Quantum bond vibrations in a C₁₈H₁₂ skeleton with two five-membered rings, one six-membered ring and one eight-membered ring

In a Su–Schrieffer–Heeger model without Coulomb terms, 18 π electrons in all, each of spin ½, move on 18 carbon atoms, bonded along 1–2–3–4–5–6–7–8–9–10–11–1, 2–9, 3–18–17–16–4, 6–15–14–13–12–7. The one-electron matrix h has −t on each of the 21 bonds, and each t is the coordinate of its own untruncated oscillator, with the potential (t − 1)²/κ and the quantum ω. In units of an unstrained bond's hopping, κ = 0.8 and ω = 0.2. Enclose the ground energy E, counted from the free oscillators' zero-point energy.

Bounds are rounded outwards (lower ones down, upper ones up), and both terms of a bond's energy are rounded so as to lower it. The tables' gaps come from the printed numbers.

At t = 1, det(x + h) = (x − 1)(x⁸ − 2x⁷ − 8x⁶ + 13x⁵ + 22x⁴ − 24x³ − 22x² + 12x + 5)(x⁹ + 3x⁸ − 6x⁷ − 21x⁶ + 9x⁵ + 42x⁴ − 6x³ − 26x² + 5x + 1). The occupied Hückel levels are −2.472, −2.140, −2.021, −1.366, −1.296, −1.000, −0.857, −0.747, −0.343, which before rounding give −24.486. A Lewis structure that doubles 1–2, 3–18, 4–5, 6–15, 7–12, 8–9, 10–11, 13–14, 16–17, at t = 1.8, gives E ≤ −9·2.8 = −25.2.

At any geometry the electrons' energy is at least −tr|X|, with X = h − μ, and tr|X| ≤ tr(A + XA⁻¹X)/2 for every matrix A > 0. That is quadratic in the t's, so H lies above a set of softened harmonic oscillators. For μ = 0 and a diagonal A, each atom adds −A/2. A bond gains −ct², with c the mean of 1/A on its two atoms, and its ground energy is −c/(1 − κc) + (ω/2)(√(1 − κc) − 1).
A = 2.3, as in McClelland's bound, gives E ≥ −18·1.15 − 21(0.6667 + 0.0193) = −35.106. Better, take A = 2.2 on the twelve atoms with two bonds and 2.6 on the six atoms with three bonds:
seven bonds of type 2–2: c = 5/11, 1 − κc = 7/11, energy −0.7143 − 0.0203
ten bonds of type 2–3: c = 60/143, 1 − κc = 95/143, energy −0.6316 − 0.0185
four bonds of type 3–3: c = 5/13, 1 − κc = 9/13, energy −0.5556 − 0.0168
So E ≥ −(12·2.2 + 6·2.6)/2 − 7·0.7346 − 10·0.6501 − 4·0.5724 = −34.9328.

From above, relaxing the bonds to t = 1 + κp, with p the bond order, moves the levels to −3.55, −3.13, −2.97, −2.04, −1.93, −1.54, −1.31, −1.08, −0.66, at an elastic cost of 6.021. From the unrounded levels, that determinant gives E ≤ −30.413, and mixing in states with one phonon and one electron–hole pair gives E ≤ −30.562 (50 ms). The unrounded levels' HOMO–LUMO gap goes from 0.467 to 1.007. The tables give upper minus lower bound relative to the upper bound's gain over Hückel, here 6.076. The choice A = |X|, with μ at the Fermi level, makes the inequality exact at one geometry. At the relaxed one its diagonal is 1.87, 2.18, 2.18, 2.24, 1.82, 2.27, 2.27, 1.82, 2.24, 1.88, 1.97, 1.97, 2.01, 2.01, 1.97, 1.88, 1.97, 1.87. The first two rows are worked above, and each later bound is a separate certificate with a full matrix A.
A | E ≥ | gap
a number | −35.106 | 75%
by number of bonds | −34.9328 | 72%
|X| with every t ≈ 1.46 | no bound: the oscillators are unstable | undefined
|X| at the relaxed geometry | −31.169 | 10%
optimized (40 ms) | −31.128 | 9.3%

At the relaxed geometry the comparison potential touches the true one and is convex, so for classical nuclei that geometry is the global minimum (to 10⁻⁶ in energy). The optimized A leaves frequencies of 0.49 to 0.83 times ω. Against the determinant it loses 0.715, 5.0% of that in the potential's minimum and 95.0% in zero-point energy, while the phonon admixture gains 0.149. Uncertified:
bonds | Hückel p | relaxed t | mean t in the lower bound
1–2, 3–18 | 0.66 | 1.60 | 1.53
1–11, 17–18 | 0.59 | 1.40 | 1.44
2–3 | 0.49 | 1.33 | 1.36
2–9, 3–4 | 0.39 | 1.28 | 1.29
4–5, 8–9 | 0.66 | 1.60 | 1.54
4–16, 9–10 | 0.53 | 1.36 | 1.39
5–6, 7–8 | 0.51 | 1.35 | 1.39
6–7 | 0.50 | 1.43 | 1.40
6–15, 7–12 | 0.59 | 1.48 | 1.46
10–11, 16–17 | 0.70 | 1.63 | 1.58
12–13, 14–15 | 0.68 | 1.55 | 1.55
13–14 | 0.63 | 1.50 | 1.48

one change | range of relaxed t | E ≥, relaxed A | E ≥, optimized A | E ≤ | gap
ω = 0.03 | as above | −30.527 | −30.526 | −30.438 | 1.5%
ω = 0.3 | as above | −31.546 | −31.460 | −30.625 | 14%
ω = 0.5 | as above | −32.300 | −32.087 | −30.737 | 22%
ω = 1 | as above | −34.186 | −33.511 | −30.957 | 39%
κ = 0.1 | 1.04 to 1.07 | −25.341 | −25.339 | −25.246 | 12%
κ = 0.2 | 1.08 to 1.14 | −26.189 | −26.182 | −26.005 | 12%
κ = 0.3 | 1.11 to 1.22 | −27.030 | −27.016 | −26.763 | 11%
κ = 1.2 | 1.39 to 2.00 | −34.438 | −34.389 | −33.641 | 8.2%
κ = 1.5 | 1.45 to 2.30 | unstable | −36.840 | −35.988 | 7.4%